Is there a gap in a qutrit chain with the move 00 ↔ 21?

Each site of an infinite chain has the states |0⟩, |1⟩, |2⟩, and H = Σhᵢ, where hᵢ acts on 2 consecutive sites as P₁ + P₂, with orthogonal projectors on
P₁: |00⟩ + 2|21⟩
P₂: the span of |01⟩, |12⟩, |20⟩
Bound Δ, the infimum of the positive spectrum over all finite defects and domain walls between zero-energy states.

All bounds are rounded outwards (lower ones down, upper ones up). The percentage width comes from the printed bounds, as does the percentage after “at least”, which is rounded down.

The moves conserve the count N(1) − N(2). Up to period 3, the repeating patterns on which no term acts are 1 and 2.

Upper bounds. H maps a finite defect in such patterns only to other shapes and positions of it, and any positive level among these is at least Δ. A search of thousands of defects for low levels gave these examples:
- …111 2 111… and …111 00 111… form a closed class, which stays in place. On it 5H = [[9,2], [2,6]]. Here the lowest level is 1.
- …222 111… and …222 00 111… form a closed class, which stays in place. On it 5H = [[4,2], [2,11]]. Here the lowest level is (15 − √65)/10 ≤ 0.6938.
- …111 00 222… and …111 21 222… form a closed class, which stays in place. On it 5H = [[1,2], [2,14]]. Here the lowest level is (15 − √185)/10 ≤ 0.139853.

On 3 sites, h₁+h₂ splits the strings on which it acts into connected classes:
000 021 210: [[2,2,2], [2,4,0], [2,0,4]]/5, eigenvalues 0, 4/5, 6/5
001 211 (and 1 more with this spectrum): [[6,2], [2,4]]/5, characteristic polynomial 5x² − 10x + 4, eigenvalues (5 − √5)/5, (5 + √5)/5
002 212 (and 1 more with this spectrum): [[1,2], [2,9]]/5, characteristic polynomial 5x² − 10x + 1, eigenvalues (5 − 2√5)/5, (5 + 2√5)/5
010 (and 7 more with this spectrum): 1
012 (and 2 more with this spectrum): 2

Lower bounds. Let εₘ be the least nonzero level of m consecutive terms with open ends. Terms more than 1 apart commute, so their products are ≥ 0, and ‖h‖ ≤ 1. Squaring the block and adding its translates, as Knabe did, then gives Δ ≥ (mεₘ − 1)/(m − 1), which no length below makes positive. More flexibly, a semidefinite program makes Σᵢⱼhᵢhⱼ/(m − |i − j|) − γΣhᵢ/m + Y⊗1 − 1⊗Y ≥ 0 on the block, where Y acts on the excited states of m − 1 terms, within each class of strings that they connect. Over all translates Y cancels and only distant products are missing, so H² ≥ γH and Δ ≥ γ.
m | largest matrix | εₘ ≥ | in the class of | unknowns in Y | γ | seconds
2 | 3 | 0.1055 | 002 | 4 | fails (≈ −0.79) | 0.02
3 | 5 | 0.0205 | 0000 | 26 | fails (≈ −0.20) | 0.05
4 | 8 | 0.0356 | 00000 | 111 | 0.0624 | 0.6
5 | 13 | 0.0485 | 000000 | 400 | 0.121 | 2
6 | 21 | 0.0631 | 0000000 | 1422 | 0.139852 | 7

What mattered at m = 6. Each version of that inequality is limited by a worst block state (uncertified), whose products at distance 0, 1, … add up to about the best γ, in units of its energy. With Y = 0 it has 1, 25, 24, 24, 25, 1% of its energy on successive terms (averaged over degenerate states), whereas Y forces equal shares.
version | % of its energy in the leading parts of h | products by distance | γ
Y = 0 | P₁: 52, P₂: 48 | 1.000, −1.100, ≈0, ≈0, ≈0, ≈0 | none
no products beyond distance 1 | P₂: 50, P₁: 50 | 1.000, −1.321 | none
full | P₁: 68, P₂: 32 | 1.000, −1.176, 0.316, ≈0, ≈0, ≈0 | 0.139852

So 0.139852 ≤ Δ ≤ 0.139853, a width of under 0.001% of the upper bound. The level ε₆ ≤ 0.0632, with 5, 19, 26, 26, 19, 5% of its energy on successive terms, lies at least 54% below Δ: the ends put it inside the bulk gap.